Testing twelve moments of four fermion modes

The c are fermion operators, and n = c†c. Does any state have these means?
  (a) ⟨n₁⟩ = 1, ⟨n₂⟩ = 0.1, ⟨n₁n₂⟩ = 0.05, ⟨n₁n₃⟩ = 0.05, ⟨n₂n₃⟩ = 0, ⟨n₂n₄⟩ = 0.05, ⟨n₃n₄⟩ = 0.15, ⟨n₁c†₂c₃⟩ = 0.05, ⟨n₂c†₁c₄⟩ = −0.15, ⟨n₃c†₁c₂⟩ = −0.1, ⟨n₃c†₁c₄⟩ = −0.15, ⟨n₃c†₂c₄⟩ = 0.1
  (b) ⟨n₁⟩ = 0.32, ⟨n₂⟩ = 0.8, ⟨n₁n₂⟩ = 0.16, ⟨n₁n₃⟩ = 0.16, ⟨n₂n₃⟩ = 0, ⟨n₂n₄⟩ = 0.64, ⟨n₃n₄⟩ = 0.04, ⟨n₁c†₂c₃⟩ = 0.16, ⟨n₂c†₁c₄⟩ = 0.32, ⟨n₃c†₁c₂⟩ = 0, ⟨n₃c†₁c₄⟩ = −0.08, ⟨n₃c†₂c₄⟩ = −0.2
  (c) ⟨n₁⟩ = 0.8, ⟨n₂⟩ = 0.85, ⟨n₁n₂⟩ = 0.75, ⟨n₁n₃⟩ = 0.4, ⟨n₂n₃⟩ = 0.35, ⟨n₂n₄⟩ = 0.45, ⟨n₃n₄⟩ = 0.1, ⟨n₁c†₂c₃⟩ = 0, ⟨n₂c†₁c₄⟩ = 0.05, ⟨n₃c†₁c₂⟩ = −0.2, ⟨n₃c†₁c₄⟩ = 0.2, ⟨n₃c†₂c₄⟩ = 0.1
  (d) ⟨n₁⟩ = 0.8, ⟨n₂⟩ = 0.16, ⟨n₁n₂⟩ = 0, ⟨n₁n₃⟩ = 0.16, ⟨n₂n₃⟩ = 0.16, ⟨n₂n₄⟩ = 0, ⟨n₃n₄⟩ = 0.04, ⟨n₁c†₂c₃⟩ = 0, ⟨n₂c†₁c₄⟩ = 0, ⟨n₃c†₁c₂⟩ = 0.16, ⟨n₃c†₁c₄⟩ = 0.08, ⟨n₃c†₂c₄⟩ = 0.08

(a) For A = x₁·n₁c₂ + x₂·c†₂c₃c₁ + x₃·n₂c₃ + x₄·c†₂c₄c₃ with real x, every state has ⟨A†A + AA†⟩ = xᵀMx ≥ 0 (the T2 condition). Here Mᵢⱼ is the real part of ⟨Oᵢ†Oⱼ + OⱼOᵢ†⟩, for the operators O in A. The given means are real, so the adjoint of each operator has the same mean:
  M₁₁ = ⟨n₁⟩; M₁₂ = 0; M₁₃ = −⟨n₁c†₂c₃⟩; M₁₄ = 0
  M₂₂ = ⟨n₂⟩ − ⟨n₁n₂⟩ + ⟨n₁n₃⟩ − ⟨n₂n₃⟩; M₂₃ = −⟨n₃c†₁c₂⟩; M₂₄ = ⟨n₂c†₁c₄⟩ − ⟨n₃c†₁c₄⟩
  M₃₃ = ⟨n₂⟩; M₃₄ = ⟨n₃c†₂c₄⟩
  M₄₄ = ⟨n₂⟩ − ⟨n₂n₃⟩ − ⟨n₂n₄⟩ + ⟨n₃n₄⟩
With the given numbers, M = [[1, 0, −0.05, 0], [0, 0.1, 0.1, 0], [−0.05, 0.1, 0.1, 0.1], [0, 0, 0.1, 0.2]]. No principal 2 × 2 minor is negative. Completing squares,
  20xᵀMx = 2(x₂ + x₃)² + (x₃ + 2x₄)² + (1/20)(20x₁ − x₃)² − (21/20)x₃².

The squared forms are independent, so a negative coefficient makes xᵀMx negative for some x, and no state has these means. For example, A = −2n₂c₃ + c†₂c₃c₁ + c†₂c₄c₃ demands 6⟨n₂⟩ − ⟨n₁n₂⟩ + ⟨n₁n₃⟩ − 2⟨n₂n₃⟩ − ⟨n₂n₄⟩ + ⟨n₃n₄⟩ + 2⟨n₂c†₁c₄⟩ + 4⟨n₃c†₁c₂⟩ − 2⟨n₃c†₁c₄⟩ − 4⟨n₃c†₂c₄⟩ ≥ 0, but 6·0.1 − 0.05 + 0.05 − 0.05 + 0.15 + 2·(−0.15) + 4·(−0.1) − 2·(−0.15) − 4·0.1 = −0.1.

(b) With the given numbers, M = [[0.32, 0, −0.16, 0], [0, 0.8, 0, 0.4], [−0.16, 0, 0.8, −0.2], [0, 0.4, −0.2, 0.2]]. Completing squares,
  25xᵀMx = 2(2x₁ − x₃)² + 5(2x₂ + x₄)² + (1/18)(18x₃ − 5x₄)² − (25/18)x₄².

No state has these means: A = −n₂c₃ + c†₂c₃c₁ − 3c†₂c₄c₃ demands 11⟨n₂⟩ − ⟨n₁n₂⟩ + ⟨n₁n₃⟩ − 10⟨n₂n₃⟩ − 9⟨n₂n₄⟩ + 9⟨n₃n₄⟩ − 6⟨n₂c†₁c₄⟩ + 2⟨n₃c†₁c₂⟩ + 6⟨n₃c†₁c₄⟩ + 6⟨n₃c†₂c₄⟩ ≥ 0, but 11·0.8 − 0.16 + 0.16 − 9·0.64 + 9·0.04 − 6·0.32 + 6·(−0.08) + 6·(−0.2) = −0.2.

(c) With the given numbers, M = [[0.8, 0, 0, 0], [0, 0.15, 0.2, −0.15], [0, 0.2, 0.85, 0.1], [0, −0.15, 0.1, 0.15]]. Completing squares,
  20xᵀMx = 16x₁² + (1/3)(3x₂ + 4x₃ − 3x₄)² + (1/105)(35x₃ + 18x₄)² − (108/35)x₄².

No state has these means: A = −n₂c₃ + 2c†₂c₃c₁ + 2c†₂c₄c₃ demands 9⟨n₂⟩ − 4⟨n₁n₂⟩ + 4⟨n₁n₃⟩ − 8⟨n₂n₃⟩ − 4⟨n₂n₄⟩ + 4⟨n₃n₄⟩ + 8⟨n₂c†₁c₄⟩ + 4⟨n₃c†₁c₂⟩ − 8⟨n₃c†₁c₄⟩ − 4⟨n₃c†₂c₄⟩ ≥ 0, but 9·0.85 − 4·0.75 + 4·0.4 − 8·0.35 − 4·0.45 + 4·0.1 + 8·0.05 + 4·(−0.2) − 8·0.2 − 4·0.1 = −0.35.

(d) With the given numbers, M = [[0.8, 0, 0, 0], [0, 0.16, −0.16, −0.08], [0, −0.16, 0.16, 0.08], [0, −0.08, 0.08, 0.04]]. Completing squares,
  25xᵀMx = 20x₁² + (−2x₂ + 2x₃ + x₄)².

No square has a negative coefficient, which proves nothing by itself. But the means are those of 2|1010⟩ + 4|1001⟩ + 2|0110⟩ − |0011⟩ (created in the order of the modes), of squared norm 25.